A parabolic quantum dot with Rashba coupling in a magnetic field

An electron in the continuum plane has H = ½π² + 2r² + ½(σ_xπ_y − σ_yπ_x), with π = p + 1.5(−y, x) for a field B = 3, Pauli matrices σ and ħ = m = e = 1. Enclose E, the lowest level with J = L_z + σ_z/2 = −3/2.

Bounds, including intermediate ones, are rounded outwards (lower ones down, upper ones up). Relative gaps and percentages come from the printed numbers.

The Fock–Darwin frequencies are Ω = √(4 + 2.25) = 2.5 and Ω ± B/2 = 4 and 1. With n₊ and n₋ circular quanta, L_z = n₊ − n₋ and the energy is 2.5 + 4n₊ + n₋. The coupling raises n₊ while turning ↑ to ↓, with the squared element (0.5·4)²(n₊ + 1)/2.5 = 1.6(n₊ + 1), and raises n₋ while turning ↓ to ↑, with 0.1(n₋ + 1). The sector is a chain with energies aᵢ and bonds bᵢ from i to i + 1:
i | n₊, n₋, spin | aᵢ | bᵢ²
0 | 0, 1, ↓ | 3.5 | 0.2
1 | 0, 2, ↑ | 4.5 | 1.6
2 | 1, 2, ↓ | 8.5 | 0.3
3 | 1, 3, ↑ | 9.5 | 3.2
4 | 2, 3, ↓ | 13.5 | 0.4
5 | 2, 4, ↑ | 14.5 | 4.8
6 | 3, 4, ↓ | 18.5 | 0.5

Read as a gauge field, the coupling costs 0.25, and the diamagnetic inequality gives H ≥ 2 − 0.25 = 1.75. Completing a square on each mode instead leaves 2.5 − 0.4 for ↑ and 2.5 − 0.1 for ↓, so H ≥ 2.1.

Cutting the chain gives upper bounds. For lower bounds, Cauchy–Schwarz trades each bond b of the tail for shifts −w and −b²/w of its two sites. If the tail then stays above ε, there are at most as many levels below ε as negative pivots dᵢ = aᵢ − ε − bᵢ²/dᵢ₊₁.

Keep 3 sites, with w alternating between 0.051 and 0.32 from b₂ on. Site 3 becomes 9.5 − 0.32 − 0.3/0.051 ≥ 3.29764, and site 4 becomes 13.5 − 0.051 − 3.2/0.32 ≥ 3.44900. Every two sites these rise by 3.0 and 0. At ε = 3.28026:
  d₂ = 5.21974 − 0.051 ≈ 5.16874
  d₁ = 1.21974 − 1.6/5.16874 ≈ 0.9101868
  d₀ = 0.21974 − 0.2/0.9101868 ≈ 0.0000049
With no negative pivots, E ≥ 3.28026. The plain cut at ε = 3.28085 has
  d₂ = 5.21915
  d₁ = 1.21915 − 1.6/5.21915 ≈ 0.9125867
  d₀ = 0.21915 − 0.2/0.9125867 ≈ −0.0000073
With one negative pivot, E ≤ 3.28085.

Keep 5 sites, with w alternating between 0.037 and 0.32 from b₄ on. Site 5 becomes 14.5 − 0.32 − 0.4/0.037 ≥ 3.36918918, and site 6 becomes 18.5 − 0.037 − 4.8/0.32 ≥ 3.46300000. Every two sites these rise by 2.3 and 0. At ε = 3.28026618:
  d₄ = 10.21973382 − 0.037 ≈ 10.1827
  d₃ = 6.21973382 − 3.2/10.1827 ≈ 5.90548
  d₂ = 5.21973382 − 0.3/5.90548 ≈ 5.1689335
  d₁ = 1.21973382 − 1.6/5.1689335 ≈ 0.91019221
  d₀ = 0.21973382 − 0.2/0.91019221 ≈ 0.000000012
With no negative pivots, E ≥ 3.28026618. The plain cut at ε = 3.28026631 has
  d₄ = 10.21973369
  d₃ = 6.21973369 − 3.2/10.21973 ≈ 5.906614
  d₂ = 5.21973369 − 0.3/5.906614 ≈ 5.168943169
  d₁ = 1.21973369 − 1.6/5.168943169 ≈ 0.9101926586
  d₀ = 0.21973369 − 0.2/0.9101926586 ≈ −0.0000000094
With one negative pivot, E ≤ 3.28026631.

In exact arithmetic, with gaps relative to the oscillator energy 2.5:
sites | first w | lower | upper | relative gap | seconds
1 | 0.23 | 3.26 | 3.51 | 0.10 | 0.04
2 | 0.32 | 3.278 | 3.330 | 0.021 | 0.04
3 | 0.051 | 3.28026 | 3.28085 | 2.4e-4 | 0.05
4 | 0.32 | 3.280265 | 3.280296 | 1.2e-5 | 0.05
5 | 0.037 | 3.28026618 | 3.28026631 | 5.2e-8 | 0.04

The eigenstate's weights on sites 0 to 4 are about 0.7961, 0.1922, 0.0115, 9.9e-5 and 3.1e-6 (uncertified). They give ⟨σ_z⟩ ≈ −0.615. Second-order perturbation theory from site 0 gives 3.5 − 0.2/1 ≈ 3.3000, which is above the best upper bound by 0.79% of 2.5.

The lowest level at six values of J:
J | without the coupling | lower | upper
3/2 | 6.5 | 5.81425 | 5.81426
1/2 | 2.5 | 2.13202 | 2.13203
−1/2 | 2.5 | 2.37641 | 2.37642
−3/2 | 3.5 | 3.28026 | 3.28027
−5/2 | 4.5 | 4.19868 | 4.19869
−7/2 | 5.5 | 5.12653 | 5.12654
Of these, J = 1/2 is the lowest. Any other J has n₊ ≥ 2 or n₋ ≥ 4, so its quanta carry at least 4. Completing squares with a share 0.3 of that energy absorbs the coupling, and leaves at least 2.5 + 0.7·4 + min(−0.4/0.3, −0.1/0.3) ≥ 3.966, so J = 1/2 is the ground state.